Stability against breakup of charges (−1, −1, −1, +3) of masses (1.5, 1.5, 1.5, 1)

Four point charges move in continuous three-dimensional space, with H = Σ pᵢ²/2mᵢ + Σᵢ<ⱼ qᵢqⱼ/rᵢⱼ and ħ = 1. Particles 1 to 4 have charges −1, −1, −1, +3 and masses 1.5, 1.5, 1.5, 1. E is the bottom of the spectrum, at zero total momentum. No exclusion principle is imposed, as if identical particles were bosons or all had different internal states. Labels such as 14 name groups of particles. Is there a bound state, and by how much?

All bounds are rounded outwards (lower ones down, upper ones up). Percentages come from the printed numbers and, except the first trial function's, are rounded down.

By the HVZ theorem the continuum starts at the lowest breakup into two fragments. A trial energy proves binding only against lower bounds on those. A fragment with no attraction counts as 0, and a pair with attraction −g/r and ν = 1/mᵢ + 1/mⱼ has −g²/(2ν). Triples are bounded below by a verified local energy (Barta) or by their pairs. Upper bounds come from Gaussians or from their own breakups. Rounded outwards:
14, 24, 34: g = 3, ν = 5/3, energy −2.7
124, 134, 234: [−4.5740, −4.5674], at least 69% below its pair 14

The breakups, up to symmetry, are:
fragments | their charges | energy
124 + 3 | +1, −1 | [−4.5740, −4.5674]
12 + 34 | −2, +2 | −2.7
123 + 4 | −3, +3 | 0
The lowest is 124 + 3. If the lowest breakup has oppositely charged fragments, their 1/r tail binds them. Here every breakup is of that type. So the system is bound whatever a trial function gives.

A first trial function is exp(−Σ aᵢⱼrᵢⱼ²), with a₁₄ = a₂₄ = a₃₄ = 0.54 and the rest zero. Its kinetic energy is (3/2)Σaν ≈ (3/2)(3 × 0.54 × 5/3) ≈ 4.05. Each ⟨1/r⟩ is √(8/(πΩ)), where Ω is the pair's resistance in a network of conductances aᵢⱼ: Ω₁₂ = Ω₁₃ = Ω₂₃ = 3.704, Ω₁₄ = Ω₂₄ = Ω₃₄ = 1.852. The potential energy is 3 × 0.8292 − 9 × 1.173 ≈ −8.07. The total, about −4.02, is 12% short of −4.5740.

Sums of such Gaussians, symmetrized and with every aᵢⱼ locally optimized as a random search adds terms, under a growing cap on their widths, give in ball arithmetic the upper bounds U. Margins are relative, and rounded down.
Gaussians | U | margin below −4.5740 | below −4.5674 (no proof) | seconds
1 | −5.01 | 9.53% | 9.69% | 0.02
3 | −5.46 | 19.3% | 19.5% | 0.07
8 | −5.51 | 20.4% | 20.6% | 0.3
20 | −5.5243 | 20.7% | 20.9% | 1.3
60 | −5.5252 | 20.7% | 20.9% | 3.5
200 | −5.5252 | 20.7% | 20.9% | 21

U first passes −4.5740 with one Gaussian. The system is bound, by at least 0.951. A separate splitting of H into triples gives E ≥ −5.684, so the binding energy is at most 1.12.

In the last trial state (⟨1/r⟩ is rounded so as to raise the energy, and ⟨r⟩ is uncertified):
pairs | qᵢqⱼ | ⟨1/r⟩ | ⟨r⟩ | ⟨r⟩ of the pair alone
12, 13, 23 | +1 | 1.0043 | 1.33 | –
14, 24, 34 | −3 | 1.5625 | 0.990 | 0.833